Casimir bounds for a Heisenberg magnet in a field on an open chain of seven sites

Site i has spin sᵢ and spin vector Sᵢ (ħ = 1). Enclose the lowest eigenvalue E₀ of
  (a) H = S₁·S₂ + S₂·S₃ + S₃·S₄ + S₄·S₅ + S₅·S₆ + S₆·S₇ − Σᵢ Sᵢᶻ, with spin 3/2 on sites 1 and 7; 2 on sites 2 and 6; 1 on sites 3, 4 and 5
  (b) H = S₁·S₂ + 3S₂·S₃ + S₃·S₄ + S₄·S₅ + 3S₅·S₆ + S₆·S₇ − (3/2)Σᵢ Sᵢᶻ, with spin 1 on sites 1 and 7; 1/2 on sites 2, 3, 4, 5 and 6

Bounds are rounded outwards (lower ones down, upper ones up). Percentages come from the rounded numbers as printed.

(a) Giving each term its own lowest eigenvalue, E₀ ≥ −29. Larger blocks can do better, and the addition of angular momenta solves some of them.

If the spins of two groups of sites add up to p ≥ q, the scalar product of their spin vectors is at least −q(p + 1). Two groups of sites whose spins add up to p and q have, at total spin S, a scalar product of at least [S(S+1) − p(p+1) − q(q+1)]/2. When a block's field μ equals one of its allowed values of S, S(S+1)/2 − μS is least there. Allowing single bonds to take shares of the field, write H as the sum of the left sides in
  −S₅ᶻ ≥ −1
  (1/3)S₁·S₂ ≥ −(1/3)·(3/2)·3 = −3/2
  (2/3)[S₁·S₂ − (3/2)(S₁ + S₂)ᶻ] ≥ (2/3)[(15/4 − 15/4 − 6)/2 − 9/4] = −7/2
  S₂·S₃ ≥ −1·3 = −3
  S₃·S₄ − (S₃ + S₄)ᶻ ≥ (2 − 2·2)/2 − 1 = −2
  S₄·S₅ ≥ −1·2 = −2
  S₅·S₆ ≥ −3
  (1/3)S₆·S₇ ≥ −3/2
  (2/3)[S₆·S₇ − (3/2)(S₆ + S₇)ᶻ] ≥ (2/3)[(15/4 − 6 − 15/4)/2 − 9/4] = −7/2
The shared terms add up: 1/3 + 2/3 = 1 for S₁·S₂, S₆·S₇; −(2/3)·(3/2) = −1 for S₁ᶻ, S₂ᶻ, S₆ᶻ, S₇ᶻ. So E₀ ≥ −21.

Allowing stars (a site with some of its neighbours), write H as the sum of the left sides in
  (1/3)[S₁·S₂ − (3/2)(S₁ + S₂)ᶻ] ≥ (1/3)[(15/4 − 15/4 − 6)/2 − 9/4] = −7/4
  (1/2)[S₃·S₄ − (S₃ + S₄)ᶻ] ≥ (1/2)[(2 − 2·2)/2 − 1] = −1
  (1/2)[S₄·S₅ − (S₄ + S₅)ᶻ] ≥ −1
  (1/3)[S₆·S₇ − (3/2)(S₆ + S₇)ᶻ] ≥ (1/3)[(15/4 − 6 − 15/4)/2 − 9/4] = −7/4
  (1/3)S₂·(S₁ + S₃) ≥ −(1/3)·2·(7/2) = −7/3
  (1/3)[S₂·(S₁ + S₃) − (3/2)(S₁ + S₂ + S₃)ᶻ] ≥ (1/3)[(15/4 − 6 − 35/4)/2 − 9/4] = −31/12
  (1/3)S₃·(S₂ + S₄) ≥ −(1/3)·1·4 = −4/3
  (1/6)S₄·(S₃ + S₅) ≥ −(1/6)·1·3 = −1/2
  (1/3)S₅·(S₄ + S₆) ≥ −4/3
  (1/3)S₆·(S₅ + S₇) ≥ −7/3
  (1/3)[S₆·(S₅ + S₇) − (3/2)(S₅ + S₆ + S₇)ᶻ] ≥ −31/12
Here 1/3 + 1/3 + 1/3 = 1 for S₁·S₂, S₆·S₇, S₂·S₃, S₅·S₆; −(1/3)·(3/2) − (1/3)·(3/2) = −1 for S₁ᶻ, S₂ᶻ, S₆ᶻ, S₇ᶻ; 1/2 + 1/3 + 1/6 = 1 for S₃·S₄; −1/2 − (1/3)·(3/2) = −1 for S₃ᶻ, S₅ᶻ; −1/2 − 1/2 = −1 for S₄ᶻ; 1/2 + 1/6 + 1/3 = 1 for S₄·S₅. So E₀ ≥ −37/2 = −18.5.

For an upper bound, take the state with
  S₁ + S₃ (spin 5/2) and S₂ + S₄ (spin 3) coupled to spin 1/2 up, with scalar product −10 and ⟨S₁ᶻ⟩ = −1/2, ⟨S₂ᶻ⟩ = 8/9, ⟨S₃ᶻ⟩ = −1/3, ⟨S₄ᶻ⟩ = 4/9
  S₆ and S₅ + S₇ (spin 5/2) coupled to spin 1/2 up, with scalar product −7 and ⟨S₅ᶻ⟩ = 7/15, ⟨S₆ᶻ⟩ = −2/3, ⟨S₇ᶻ⟩ = 7/10
In a group of sites at its largest spin p, Sᵢ acts as sᵢ/p times the group's spin, and an inner bond gives sᵢsⱼ. The moments follow from a rule: if spins p and q are coupled to total spin S with Sᶻ = S, the first has the mean z component [S(S+1) + p(p+1) − q(q+1)]/(2S + 2). A bond between separate factors of the state gives ⟨Sᵢᶻ⟩⟨Sⱼᶻ⟩. This gives ⟨H⟩ = −4 − 8/3 − 4/3 + (4/9)·(7/15) − 14/5 − 21/5 − 1 = −2132/135 ≤ −15.7925.

Hence −18.5 ≤ E₀ ≤ −15.7925, a gap of 17% of the trial energy's depth below the spectrum's mean (at 0).

(b) Term by term, E₀ ≥ −59/4.

Allowing single bonds to take shares of the field, write H as the sum of the left sides in
  (1/2)(−S₃ᶻ) ≥ −1/4
  −S₅ᶻ ≥ −1/2
  S₁·S₂ − (3/2)(S₁ + S₂)ᶻ ≥ (15/4 − 2 − 3/4)/2 − 9/4 = −7/4
  3S₂·S₃ ≥ −3·(1/2)·(3/2) = −9/4
  S₃·S₄ − (S₃ + S₄)ᶻ ≥ (2 − 2·(3/4))/2 − 1 = −3/4
  (1/2)S₄·S₅ ≥ −(1/2)·(1/2)·(3/2) = −3/8
  (1/2)[S₄·S₅ − (S₄ + S₅)ᶻ] ≥ (1/2)[(2 − 2·(3/4))/2 − 1] = −3/8
  3S₅·S₆ ≥ −9/4
  S₆·S₇ − (3/2)(S₆ + S₇)ᶻ ≥ (15/4 − 3/4 − 2)/2 − 9/4 = −7/4
Here −1/2 − 1 = −3/2 for S₃ᶻ; −1 − 1/2 = −3/2 for S₅ᶻ, S₄ᶻ; −1·(3/2) = −3/2 for S₁ᶻ, S₂ᶻ, S₆ᶻ, S₇ᶻ; 1/2 + 1/2 = 1 for S₄·S₅. So E₀ ≥ −41/4 = −10.25.

Allowing stars, write H as the sum of the left sides in
  (2/3)[S₁·S₂ − (3/2)(S₁ + S₂)ᶻ] ≥ (2/3)[(15/4 − 2 − 3/4)/2 − 9/4] = −7/6
  (8/3)S₂·S₃ ≥ −(8/3)·(1/2)·(3/2) = −2
  S₃·S₄ − (S₃ + S₄)ᶻ ≥ −3/4
  (1/2)[S₄·S₅ − (S₄ + S₅)ᶻ] ≥ −3/8
  (11/6)S₅·S₆ ≥ −(11/6)·(1/2)·(3/2) = −11/8
  (1/3)[S₆·S₇ − (3/2)(S₆ + S₇)ᶻ] ≥ (1/3)[(15/4 − 3/4 − 2)/2 − 9/4] = −7/12
  (1/12)S₂·(S₁ + S₃) ≥ −(1/12)·(1/2)·(5/2) = −5/48
  (1/4)[S₂·(S₁ + S₃) − 2(S₁ + S₂ + S₃)ᶻ] ≥ (1/4)[(6 − 3/4 − 15/4)/2 − 4] = −13/16
  (1/2)S₅·(S₄ + S₆) ≥ −(1/2)·(1/2)·2 = −1/2
  (1/6)S₆·(S₅ + S₇) ≥ −(1/6)·(1/2)·(5/2) = −5/24
  (1/2)[S₆·(S₅ + S₇) − 2(S₅ + S₆ + S₇)ᶻ] ≥ (1/2)[(6 − 3/4 − 15/4)/2 − 4] = −13/8
Here 2/3 + 1/12 + 1/4 = 1 for S₁·S₂; −(2/3)·(3/2) − (1/4)·2 = −3/2 for S₁ᶻ, S₂ᶻ; 8/3 + 1/12 + 1/4 = 3 for S₂·S₃; −1 − (1/4)·2 = −3/2 for S₃ᶻ; −1 − 1/2 = −3/2 for S₄ᶻ; 1/2 + 1/2 = 1 for S₄·S₅; −1/2 − (1/2)·2 = −3/2 for S₅ᶻ; 11/6 + 1/2 + 1/6 + 1/2 = 3 for S₅·S₆; 1/3 + 1/6 + 1/2 = 1 for S₆·S₇; −(1/3)·(3/2) − (1/2)·2 = −3/2 for S₆ᶻ, S₇ᶻ. So E₀ ≥ −19/2 = −9.5.

For an upper bound, take the state with
  the singlets S₂·S₃ = S₅·S₆ = −3/4
  S₁ᶻ = S₇ᶻ = 1, S₄ᶻ = 1/2
This gives ⟨H⟩ = 3·(−3/4) + 3·(−3/4) − (3/2)·(5/2) = −33/4 = −8.25.

Hence −9.5 ≤ E₀ ≤ −8.25, a gap of 15% of the trial energy's depth below the spectrum's mean (at 0). Numerically (uncertified) E₀ ≈ −8.5284, so the lower bound has 78% of the slack.